Delsarte–Yudin and Cohn–Woo three-point bounds for 37 particles on the sphere S⁴ with the Yukawa repulsion exp(−1.5r)/r

N = 37 classical particles lie on the unit sphere in ℝ⁵, and r is the chord between two. The energy E sums exp(−1.5r)/r over all 666 pairs, and E₀ is its minimum.

Bounds are rounded outwards (lower ones down, upper ones up). The percentages that pairs and triples leave or close come from the printed bounds, and shares of the slack are rounded so that they add up.

Write exp(−1.5r)/r as f(t), with t = x·y = 1 − r²/2. The zonal polynomials of S⁴ are P₁ = t, P₂ = (5t² − 1)/4, P₃ = (7t³ − 3t)/4, P₄ = (21t⁴ − 14t² + 1)/8, P₅ = (33t⁵ − 30t³ + 5t)/8, P₆ = (429t⁶ − 495t⁴ + 135t² − 5)/64, … By the addition theorem, each structure factor S_k = 1 + (2/37) Σ_pairs P_k(t) is a sum of squares. For h = Σ c_k P_k,
E = 684.5 c₀ − 18.5 h(1) + Σ_pairs (f − h) + 18.5 Σ_(k≥1) c_k S_k,
so E₀ ≥ 684.5 c₀ − 18.5 h(1) if h ≤ f and c₁, c₂, … ≥ 0.

Where should h touch f? The uniform moments are ⟨t^j⟩ = 0, 1/5, 0, 3/35, 0, 1/21, … If S₁ to S_m vanished, a particle's 36 partners would have Σ t^j = 37⟨t^j⟩ − 1 = −1, 32/5, −1, 76/35, −1, 16/21, … up to j = m. Rule m, the Gauss or Radau quadrature for these sums, puts w partners at each root t of a polynomial. As f's derivatives are nonnegative, its Hermite interpolant there is an h ≤ f. Each has c_k ≥ 0, and proves E₀ ≥ 18.5 Σ w f. The last column is the rule's own 1 + Σ w P_(m+1)(t), which no real configuration can make negative. All entries are calculated from the unrounded t and w.
m | polynomial | t (w) | f(t) | lower bound | S_(m+1)
1 | 36t + 1 | −1/36 (36) | 0.08120 | 54.0 | −8.0
2 | (t + 1)(175t − 27) | −1 (5.68), 0.154 (30.32) | 0.02489, 0.1093 | 63.9 | −8.0
3 | 155t² + 20t − 27 | −0.487 (16.43), 0.358 (19.57) | 0.04365, 0.1612 | 71.62 | −2.4
4 | (t + 1)(189t² − 14t − 27) | −1 (1.43), −0.343 (18.41), 0.417 (16.17) | 0.02489, 0.05223, 0.1832 | 73.243 | −1.3
5 | 119t³ + 70t² − 31t − 10 | −0.784 (4.14), −0.244 (17.2), 0.440 (14.66) | 0.03114, 0.05951, 0.1930 | 73.648 | 2.1
At m = 6, the rule has a root outside (−1, 1). Rule 5 has S₇ = 3.3, S₈ = −0.34, S₉ = −0.27, S₁₀ = 1.6, S₁₁ = 1.1. Imposing S_k ≥ 0 up to k = 20 gives 73.673.

For an explicit h of degree 5, round the nodes to −0.8, −0.8, −0.2, −0.2, 0.4, 0.4 (doubled where h is tangent). Calculated unrounded and shown to 6 decimals, f's divided differences are
order 0: 0.030607, 0.030607, 0.063195, 0.063195, 0.176519, 0.176519
order 1: 0.032699, 0.054313, 0.08752, 0.188872, 0.388807
order 2: 0.036024, 0.055344, 0.16892, 0.333225
order 3: 0.032201, 0.094647, 0.273841
order 4: 0.052038, 0.149328
order 5: 0.081075
h = 0.030607 + 0.032699(t + 0.8) + 0.036024(t + 0.8)² + 0.032201(t + 0.8)²(t + 0.2) + 0.052038(t + 0.8)²(t + 0.2)² + 0.081075(t + 0.8)²(t + 0.2)²(t − 0.4)
= 0.084446 + 0.1296t + 0.145812t² + 0.178436t³ + 0.181759t⁴ + 0.081075t⁵
= 0.129187 + 0.225377 P₁ + 0.213588 P₂ + 0.144081 P₃ + 0.069241 P₄ + 0.019655 P₅.
Here f − h = (t + 0.8)²(t + 0.2)²(t − 0.4)² f⁽⁶⁾(ξ)/720 ≥ 0, h(1) = 0.80113 and E₀ ≥ 73.60.

Could real particles follow rule 5? Call its shells A, B, C. The polynomials ℓ_a = Σ ℓ_ak P_k that are 1 on shell a and 0 on the others are 0.1405 − 0.2961 P₁ + 1.2113 P₂, 0.3916 − 0.9331 P₁ − 2.1682 P₂, 0.4679 + 1.2293 P₁ + 0.9569 P₂. Sums of their products would be uniform averages, so a pair in shell c, at t, would carry 37 Σ ℓ_ak ℓ_bk P_k(t)/n_k − ℓ_a(1)δ_bc − ℓ_b(1)δ_ac triangles with the other sides a and b, where n_k = 1, 5, 14 counts harmonics. The table uses the unrounded t and ℓ, and takes each triangle on one of its sides.
ab on c | Gram determinant | count
AA on A | −1.806 | 0.119
AB on A | −0.588 | −0.452
AC on A | 0.118 | 3.476
BB on A | 0.173 | 7.059
BC on A | 0.301 | 10.593
CC on A | −0.304 | 0.589
BB on B | 0.792 | 7.34
BC on B | 0.74 | 7.159
CC on B | 0.46 | 4.948
CC on C | 0.59 | 7.686
The count is negative for AB on A. The count is positive, although a negative determinant forbids the triangle, for AA on A and CC on A.

For three distinct particles x, y, z let u = x·y, v = x·z, p = y·z − uv and q = (1 − u²)(1 − v²). The zonal polynomials of the azimuths about x become Q₀ = 1, Q₁ = p, Q₂ = (4p² − q)/3, Q₃ = 2p³ − pq, Q₄ = (16p⁴ − 12p²q + q²)/5, Q₅ = (16p⁵ − 16p³q + 3pq²)/3, … Averaged over triples, M_k[i, j] = 35⟨u^i v^j Q_k⟩ + ⟨u^(i+j) (1 − u²)^k⟩ is positive semidefinite, by the same addition theorem, and the Gram determinant requires q ≥ p². A semidefinite program adds this up to total degree D, and interval arithmetic verifies its bound.
D | moments | nearest shells t (w) with w > 0.06, uncertified | lower bound | seconds
10 | 66 | …, −0.87 (2), −0.51 (6.1), −0.18 (13.6), 0.44 (14.1), 0.56 (0.2) | 73.710 | 0.8
12 | 101 | …, −0.55 (5), −0.21 (13.9), 0.09 (1.2), 0.44 (13.5), 0.55 (0.5) | 73.755 | 1.0
14 | 146 | …, −0.58 (3.7), −0.36 (6.3), −0.14 (9.8), 0.34 (2.6), 0.46 (11.8) | 73.777 | 13
16 | 203 | …, −0.47 (6.4), −0.21 (9), −0.05 (3.9), 0.42 (8.5), 0.49 (5.5) | 73.804 | 38

The best of 1000 numerical descents has, numerically, 19 kinds of site, with t from −0.996 to 0.586. Its verified energy gives 73.804 ≤ E₀ ≤ 73.983. Random positions average 97.83, so the correlation energy (the amount that the upper bound saves) is 23.85. Pairs alone leave 1.3% of the correlation energy. Triples close 11.9% of that at D = 10, 26.5% at D = 12, 33.5% at D = 14 and 42.3% at D = 16, leaving 0.75%.

At D = 12 the gain over pairs (uncertified) falls to 87% without M₀, 8% without M₁, 43% without M₂ and 68% without M₃. It stays above 95% without any one of q ≥ p², M₄ and M₅. These tests don't cover the other constraints. At D = 16, S₁ to S₉ are 0, 0.00089, 0, 0.0028, 0.089, 2.4, 2.0, 0.62, 0.20 in the relaxed optimum (where 0 means under 10⁻⁴) and 8.5×10⁻⁷, 0.0018, 0.0018, 0.013, 0.17, 2.5, 1.7, 0.57, 0.51 in the trial. On the trial, the certificate's slack comes from penalized triangles (34%), M₄ (17%), M₂ (15%), M₃ (13%), M₅ (9%), M₁ (9%) and smaller terms (3%). No pair's slack can exceed the gap, so interval bounds on it show that a ground state has every r ≥ 0.33.